Free energy of the spin-½ transverse-field Ising ferromagnet on the stacked honeycomb lattice with two types of bond at T = 3

The infinite stacked honeycomb lattice has sites A and B in each cell (x,y,z). With a bare letter meaning cell 0, the bonds of type 1 are the translates of A–A(0,0,1), A–B, A–B(−1,0,0) and B–B(0,0,1); those of type 2 are the translates of A–B(0,−1,0). Each site has Pauli matrices X, Y, Z, and H is the sum of −XᵢXⱼ over bonds of type 1, −(1/4) XᵢXⱼ over bonds of type 2 and −Zᵢ over sites. Bound f = −T ln tr e^(−H/T) per site.

Bounds are rounded outwards (lower ones down, upper ones up). Gaps and their scale Δ come from the printed numbers, and Δ is rounded up.

Cover the lattice with copies of a tile of N sites. The product of their Gibbs states gives Nf ≤ −T ln tr e^(−H_tile/T) + ⟨cut bonds⟩ (Gibbs–Bogoliubov).

The tile 1 = A, 2 = B has these levels.
even number of ↓: on ↑↑, ↓↓, [−2, −1; −1, 2] gives −√5, √5
odd number of ↓: on ↑↓, ↓↑, [0, −1; −1, 0] gives −1, 1
The trace is e^(0.74536) + e^(1/3) + e^(−1/3) + e^(−0.7454) ≈ 4.6939, and the cut bonds average zero, so f ≤ −2.3193.

The tile 1 = A, 2 = B, 3 = A(0,0,1), 4 = B(0,0,1), repeated by (1,0,0), (0,1,0) and (0,0,2), has these levels.
even number of ↓: the characteristic polynomial has the factor E⁴ − 32E² + 128, and the levels are −5.226, −2.165, 0 (×4), 2.165, 5.226
odd number of ↓: −2 − 2√2, −2 (×2), 2 − 2√2, −2 + 2√2, 2 (×2), 2 + 2√2
With them unrounded, the trace is e^(1.74) + e^(1.61) + e^(0.72) + 2e^(2/3) + e^(0.28) + … ≈ 24.627, so f ≤ −2.4028.

These are the bounds from the tiles found to keep the most squared coupling, with times that leave out that search.
N | bonds kept | f ≤ | time
2 | 1 of 5 | −2.3193 | <0.01 s
4 | 4 of 10 | −2.4028 | <0.01 s
6 | 7 of 15 | −2.4312 | <0.01 s
8 | 10 of 20 | −2.4454 | 0.01 s
10 | 13 of 25 | −2.4539 | 0.2 s

Now order the sites by z, then y, then x, then letter. Give each a shield, a few earlier sites, and let h be its bonds to earlier sites plus its field. By strong subadditivity, f is at least the mean over sites of ⟨h⟩ − T[S(site and shield) − S(shield)]. Each term alone is at least −T ln λmax(R), where R is e^(−h/T) traced over the site.
A has the earlier neighbours B(−1,0,0), B(0,−1,0), A(0,0,−1), and R has eigenvalues 2.119 (×4), 2.469 (×2), 2.712 (×2). Its shield then grows by B(0,0,−1).
B has the earlier neighbours A, B(0,0,−1), and R has eigenvalues 2.112 (×2), 2.582 (×2). Its shield then grows by A(1,0,−1), B(1,−1,0).
So −(3/2) ln(2.712 × 2.582) gives f ≥ −2.92. The Markov entropy decomposition instead minimizes that mean over density matrices that agree wherever their images under H's symmetries overlap, with shields grown to k sites. Its gap to the best tiling's f ≤ −2.4539 is given relative to Δ = 0.644, the most that the best lower bound lets f lie below −T ln 2.
k | unknown averages | f ≥ | gap/Δ | time
2 | 68 | −2.8838 | 67% | 0.1 s
3 | 93 | −2.7330 | 43% | 0.1 s
4 | 417 | −2.7225 | 42% | 0.8 s

These are some uncertified averages in the density matrices that attain those bounds, with a dash where none of them holds the sites.
average | k = 2 | k = 3 | k = 4
⟨XX⟩ on A, A(0,0,1) | 0.577 | 0.489 | 0.497
⟨XX⟩ on A, B | 0.577 | 0.554 | 0.541
⟨XX⟩ on A, B(0,−1,0) | 0.575 | 0.554 | 0.493
⟨Z⟩ on A | 0.216 | 0.240 | 0.236
⟨XX⟩ on B(−1,0,0), B(0,−1,0) | 0.953 | 0.899 | 0.537
⟨XX⟩ on B(−1,0,0), A(0,0,−1) | 0.953 | 0.553 | 0.538
⟨XX⟩ on B(0,−1,0), A(0,0,−1) | 0.953 | 0.633 | 0.942
⟨XX⟩ on A, A(1,0,−1) | – | 0.943 | 0.941

With translations as the only lattice symmetry, k = 3 gives −2.7684. For comparison, the high-temperature series −T ln 2 − (97/64)T⁻¹ − (213/2048)T⁻³ is no bound. It is set beside the bounds on f here.
T | k = 3 ≥ | tiles ≤ | series
12 | −8.463 | −8.413 | −8.444
6 | −4.465 | −4.349 | −4.412
3 | −2.733 | −2.453 | −2.589
3/2 | −2.277 | −1.730 | −2.081
3/4 | −2.244 | −1.566 | −2.787